Free energy of the three-state Potts model with couplings of both signs on the stacked checkerboard lattice with two types of bond

The infinite stacked checkerboard lattice has sites A and B in each cell (x,y,z). With a bare letter meaning cell 0, the bonds of type 1 are the translates of A–A(0,0,1), A–B, A–B(1,0,0), A–B(0,−1,0), A–B(1,−1,0) and B–B(0,0,1); those of type 2 are the translates of A–A(1,0,0) and B–B(0,1,0). Each site has one of the colours a, b, c, and δᵢⱼ is 1 for equal colours and 0 otherwise. The Boltzmann weight has a factor (7/8)^δᵢⱼ for each bond of type 1 and (5/2)^δᵢⱼ for each bond of type 2. Z sums these weights on a box of N sites with free boundaries. Bound p = lim (ln Z)/N, which is −βf per site.

Bounds are rounded outwards (lower ones down, upper ones up). Gaps and percentages come from the printed numbers, unless stated otherwise.

The best product state found is uniform. By Gibbs–Bogoliubov, p is at least any state's entropy plus its mean log weight, here ln 3 + ln(7/8) + (1/3) ln(5/2), so p ≥ 1.2705.

Order the sites by z, then y, then x, then letter, and write the weight as a product of one factor W per site, which depends on that site and on a few earlier ones, its shield. Summing over the last site turns its W into a number R(shield), and so on backwards, so each site multiplies Z by between min R and max R. Moving a positive factor from some sites in one W to their translates in another leaves p unchanged, and can make R more even. Each site is numbered 0, and its shield 1, 2, … is the first k of its list.
A: A(−1,0,0), B(1,−1,0), B(0,−1,0), A(0,0,−1), B(2,−1,0), A(1,0,−1), B(3,−1,0), A(2,0,−1), B(1,0,−1), B(0,0,−1)
B: A, A(−1,0,0), B(0,−1,0), B(0,0,−1), B(0,1,−1), B(−1,0,0), A(0,1,−1), A(−1,1,−1), B(0,2,−1), B(1,−1,0)
Shield states are listed up to permuting the colours.

With nothing moved, only the sites that interact with site 0 matter.
A: W = (7/8)^(δ₀₂ + δ₀₃ + δ₀₄) · (5/2)^δ₀₁, so R(aaaa) = 1.675 + 2 = 3.675, R(aaab) = R(aaba) = R(abaa) = 1.914 + 0.875 + 1 = 3.789, R(aabb) = R(abab) = R(abba) = 2.1875 + 0.7656 + 1 ≈ 3.953, R(aabc) = R(abac) = R(abca) = 2.188 + 2×0.875 = 3.938, R(abbb) = 2.500 + 0.670 + 1 = 4.170, R(abbc) = R(abcb) = R(abcc) = 2.500 + 0.766 + 0.875 = 4.141.
B: W = (7/8)^(δ₀₁ + δ₀₂ + δ₀₄) · (5/2)^δ₀₃, so R(aaaa) = 1.675 + 2 = 3.675, R(aaab) = R(abaa) = R(abbb) = 1.914 + 0.875 + 1 = 3.789, R(aaba) = 0.670 + 2.500 + 1 = 4.170, R(aabb) = R(abab) = R(abba) = 0.7656 + 2.1875 + 1 ≈ 3.953, R(aabc) = R(abca) = R(abcb) = 0.766 + 2.500 + 0.875 = 4.141, R(abac) = R(abbc) = R(abcc) = 2.188 + 2×0.875 = 3.938.
Hence, rounding outwards, 3.674 × 3.674 ≤ e^(2p) ≤ 4.170 × 4.170, and 1.301 ≤ p ≤ 1.428.

At k = 4, move factors from 1,3 of A to 0,2 of A; 1,3 of B to 0,3 of A and 2,3 of B to 0,2 of A.
A: W = (7/8)^(δ₀₂ + δ₀₃ + δ₀₄) · (5/2)^δ₀₁ · (23/24)^(δ₀₂ − δ₁₃) · (21/22)^(δ₀₂ + δ₀₃), so R(aaaa) = 3.613, R(aaab) = 3.701, R(aaba) = 1.751 + 0.835 + 1 = 3.586, R(aabb) = 3.732, R(aabc) = 3.711, R(abaa) = 3.785, R(abab) = 3.953, R(abac) = 3.927, R(abba) = 3.856, R(abbb) = 2.500 + 0.585 + 1 = 4.085, R(abbc) = 4.044, R(abca) = 3.823, R(abcb) = 4.036, R(abcc) = 4.031.
B: W = (7/8)^(δ₀₁ + δ₀₂ + δ₀₄) · (5/2)^δ₀₃ · (22/21)^(δ₁₃ + δ₂₃), so R(aaaa) = 4.033, R(aaab) = 4.159, R(aaba) = 0.670 + 2.500 + 1 = 4.170, R(aabb) = 3.953, R(aabc) = R(abca) = R(abcb) = 4.141, R(abaa) = R(abbb) = 3.969, R(abab) = R(abba) = 4.141, R(abac) = R(abbc) = 4.125, R(abcc) = 2×0.875 + 2.188 = 3.938.
Hence, rounding outwards, 3.586 × 3.937 ≤ e^(2p) ≤ 4.085 × 4.170, and 1.323 ≤ p ≤ 1.418.

At k = 5, move factors from 1,2 of A to 0,5 of A; 1,3 of A to 0,2 of A; 1,3 of B to 0,3 of A; 2,3 of B to 0,2 of A and 3,4 of B to 0,5 of B.
A: W = (7/8)^(δ₀₂ + δ₀₃ + δ₀₄) · (5/2)^δ₀₁ · (16/17)^(δ₀₅ − δ₁₂) · (19/20)^(δ₀₂ − δ₁₃) · (21/22)^(δ₀₂ + δ₀₃). The 41 sums run from R(aabaa) = 1.736 + 0.887 + 1.063 = 3.686 to R(abbbb) = 2.500 + 0.546 + 1 = 4.046.
B: W = (7/8)^(δ₀₁ + δ₀₂ + δ₀₄) · (5/2)^δ₀₃ · (22/21)^(−δ₀₅ + δ₁₃ + δ₂₃ + δ₃₄). The 41 sums run from R(abaca) = 2.1875 + 2×0.9167 ≈ 4.021 to R(aaaab) = 1.9256 + 1.0975 + 1.1498 ≈ 4.173.
Hence, rounding outwards, 3.685 × 4.020 ≤ e^(2p) ≤ 4.046 × 4.173, and 1.347 ≤ p ≤ 1.414.

Next, arbitrary moved factors are optimized for each side separately, the lower one by a local search. The upper bound is then the Markov entropy decomposition, which replaces the entropy per site by that of a site given its shield. Gaps are relative to Δ = p − 1.2705, the gain over uniformly random states, which is 0.110 at the midpoint of the best bounds.
k | shield states | p ≥ | p ≤ | gap/Δ | time
4 | 28 | 1.329 | 1.414 | 77% | 0.06 s
5 | 82 | 1.352 | 1.404 | 47% | 0.1 s
6 | 244 | 1.363 | 1.399 | 33% | 0.1 s
7 | 730 | 1.366 | 1.396 | 27% | 0.2 s
8 | 2,188 | 1.368 | 1.392 | 22% | 0.6 s
9 | 6,562 | 1.371 | 1.391 | 18% | 3 s
10 | 19,684 | 1.373 | 1.388 | 14% | 9 s

Adding B(2,−1,0) for A and B(0,1,−1) for B at k = 5 divides the gap by 1.6, while adding B(3,−1,0) for A and A(0,1,−1) for B at k = 7 removes 17% of it. The Bethe approximation, 1.3764, is not excluded by the bounds. At k = 6, the upper bound is 1.428 with nothing moved, no better with one-site factors and 1.399 with pairs, as with all factors. Leaving one site that doesn't interact with site 0 out of a k = 6 shield raises the unrounded upper bound by these shares of Δ: for A, B(2,−1,0) 5.8%, A(1,0,−1) 2.8%; for B, B(0,1,−1) 3.1%, B(−1,0,0) 1.7%.

The local distribution that attains the k = 10 upper bound has, uncertified, ⟨δᵢⱼ⟩ = 0.254 on type 1 and ⟨δᵢⱼ⟩ = 0.578 on type 2, against 0.333 and 0.333 in the product state. With the weight (5/2)^(δᵢⱼ) changed to w^(δᵢⱼ), w = 15/8 gives p ≤ 1.233 and w = 10/3 gives p ≤ 1.566. As p is convex in ln w, with slope ⟨δᵢⱼ⟩ on type 2, chords to p ≥ 1.373 prove 0.48 ≤ ⟨δᵢⱼ⟩ ≤ 0.68, averaged over bonds of type 2.